Free energy of the Potts lattice gas on the hexagonal diamond lattice

The infinite hexagonal diamond lattice has sites A, B, C and D in each cell (x,y,z). The bonds are A–B, A–B(−1,0,0), A–B(0,−1,0), A–D(0,0,−1), B–C, C–D, C–D(1,0,0), C–D(0,1,0) and their translates, where a bare letter means cell 0. Each site is empty (0, with n = 0) or holds a particle a, b or c (n = 1). sᵢⱼ is 1 for two particles of the same species and otherwise 0. The Boltzmann weight has a factor (5/2)^sᵢⱼ for each bond and 4^nᵢ for each site. Z sums these weights on a box of N sites with free boundaries. Bound p = lim (ln Z)/N, which is −βf per site.

Bounds are rounded outwards (lower ones down, upper ones up), and the gaps between them come from the printed numbers.

Give the states 0, a, b, c independent probabilities (1/109, 4/109, 100/109, 4/109) on every site. By Gibbs–Bogoliubov, p is at least any state's entropy plus its mean log weight, here 0.3647 + 1.6887 ln(5/2) + (108/109) ln 4, so p ≥ 3.2856.

Order the sites by z, then y, then x, then letter, and write the weight as a product of one factor W per site, which depends on that site and on a few earlier ones, its shield. Summing over the last site turns its W into a number R(shield), and so on backwards, so each site multiplies Z by between min R and max R. Moving a positive factor from some sites in one W to their translates in another leaves p unchanged, and can make R more even. Each site is numbered 0, and its shield 1, 2, … is the first k of its list, but always includes those before the semicolon, with which it interacts.
A: B(−1,0,0), B(0,−1,0), D(0,0,−1); D(0,1,−1), B(1,−1,0), D(1,0,−1), C(−1,0,0)
B: A; D(0,1,−1), B(1,−1,0), D(1,0,−1), C(−1,0,0), C(1,−1,0), C(0,−1,0)
C: B; C(−1,0,0), C(1,−1,0), C(0,−1,0), C(2,−1,0), D(1,1,−1), D(1,−1,0)
D: C, C(−1,0,0), C(0,−1,0); D(−1,0,0), D(1,−1,0), D(0,−1,0), C(1,−1,0)
Shield states are listed up to permuting the species.

With nothing moved, only the sites that interact with site 0 matter.
A: W = (5/2)^(s₀₁ + s₀₂ + s₀₃) · 4^n₀, so R(000) = 1 + 3×4 = 13, R(00a) = R(0a0) = R(a00) = 19, R(0aa) = R(a0a) = R(aa0) = 34, R(0ab) = R(a0b) = R(ab0) = 25, R(aaa) = 1 + 125/2 + 2×4 = 143/2, R(aab) = R(aba) = R(abb) = 40, R(abc) = 31.
B: W = (5/2)^s₀₁ · 4^n₀, so R(0) = 1 + 3×4 = 13, R(a) = 1 + 10 + 2×4 = 19.
C: W = (5/2)^s₀₁ · 4^n₀, so R(0) = 1 + 3×4 = 13, R(a) = 1 + 10 + 2×4 = 19.
D: W = (5/2)^(s₀₁ + s₀₂ + s₀₃) · 4^n₀, so R(000) = 1 + 3×4 = 13, R(00a) = R(0a0) = R(a00) = 19, R(0aa) = R(a0a) = R(aa0) = 34, R(0ab) = R(a0b) = R(ab0) = 25, R(aaa) = 1 + 125/2 + 2×4 = 143/2, R(aab) = R(aba) = R(abb) = 40, R(abc) = 31.
Hence 13 × 13 × 13 × 13 ≤ e^(4p) ≤ 143/2 × 19 × 19 × 143/2, and 2.564 ≤ p ≤ 3.608.

At k = 1, move factors from 1 of A to 0 of B; 2 of A to 0 of B; 3 of A to 0 of D; 1 of B to 0 of A; 1 of C to 0 of B; 1 of D to 0 of C; 2 of D to 0 of C and 3 of D to 0 of C.
A: W = (5/2)^(s₀₁ + s₀₂ + s₀₃) · 4^n₀ · (2/3)^(−n₀ + n₁ + n₂) · (3/4)^n₃, so R(000) = 19, R(00a) = 21, R(0a0) = R(a00) = 56/3, R(0aa) = R(a0a) = 101/4, R(0ab) = R(a0b) = 37/2, R(aa0) = 202/9, R(aaa) = 1/3 + 125/4 + 2×2 = 427/12, R(aab) = R(aba) = R(abb) = 119/6, R(ab0) = 148/9, R(abc) = 1/3 + 3×5 = 46/3.
B: W = (5/2)^s₀₁ · 4^n₀ · (3/2)^(3n₀ − n₁), so R(0) = 1 + 3×27/2 = 83/2, R(a) = 2/3 + 45/2 + 2×9 = 247/6.
C: W = (5/2)^s₀₁ · 4^n₀ · (2/3)^(−3n₀ + n₁), so R(0) = 1 + 3×27/2 = 83/2, R(a) = 2/3 + 45/2 + 2×9 = 247/6.
D: W = (5/2)^(s₀₁ + s₀₂ + s₀₃) · 4^n₀ · (4/3)^n₀ · (2/3)^(n₁ + n₂ + n₃), so R(000) = 17, R(00a) = R(0a0) = R(a00) = 50/3, R(0aa) = R(a0a) = R(aa0) = 20, R(0ab) = R(a0b) = R(ab0) = 44/3, R(aaa) = 8/27 + 2000/81 + 2×128/81 = 760/27, R(aab) = R(aba) = R(abb) = 424/27, R(abc) = 8/27 + 3×320/81 = 328/27.
Hence 46/3 × 247/6 × 247/6 × 328/27 ≤ e^(4p) ≤ 427/12 × 83/2 × 83/2 × 760/27, and 3.165 ≤ p ≤ 3.591.

Next, arbitrary moved factors are optimized for each side separately, the lower one by a local search, which tries breaking the symmetry only up to k = 6. The upper bound is then the Markov entropy decomposition, which replaces the entropy per site by that of a site given its shield. Gaps are relative to Δ = p − 2.7696, the gain over uniformly random states, which is 0.565 at the midpoint of the best bounds.
k | shield states | p ≥ | p ≤ | gap/Δ | time
1 | 34 | 3.302 | 3.583 | 50% | 0.3 s
2 | 40 | 3.302 | 3.475 | 31% | 0.4 s
3 | 60 | 3.302 | 3.474 | 30% | 0.4 s
4 | 204 | 3.302 | 3.404 | 18% | 0.8 s
5 | 748 | 3.302 | 3.390 | 16% | 2 s
6 | 2,860 | 3.302 | 3.379 | 14% | 9 s
7 | 11,180 | 3.302 | 3.367 | 12% | 12 s

The local search found no better lower bound with the larger shields, to the digits shown. The Bethe approximation, 3.3181, is not excluded by the bounds. At k = 4, the upper bound is 3.608 with nothing moved, 3.583 with one-site factors, 3.405 with pairs and 3.404 with triples, as with all factors.

The local distribution that attains the k = 7 upper bound has, uncertified, ⟨sᵢⱼ⟩ = 0.685 and ⟨nᵢ⟩ = 0.987, against 0.844 and 0.991 in the product state. With the weight 4^(nᵢ) changed to w^(nᵢ), the bounds on p are these.
w | product state ≥ | k = 4 ≥ | k = 4 ≤
5/3 | 2.421 | 2.440 | 2.546
5/2 | 2.820 | 2.838 | 2.941
3 | 3.000 | 3.017 | 3.120
4 | 3.285 | 3.302 | 3.404
5 | 3.507 | 3.524 | 3.625
6 | 3.688 | 3.705 | 3.806
10 | 4.197 | 4.213 | 4.313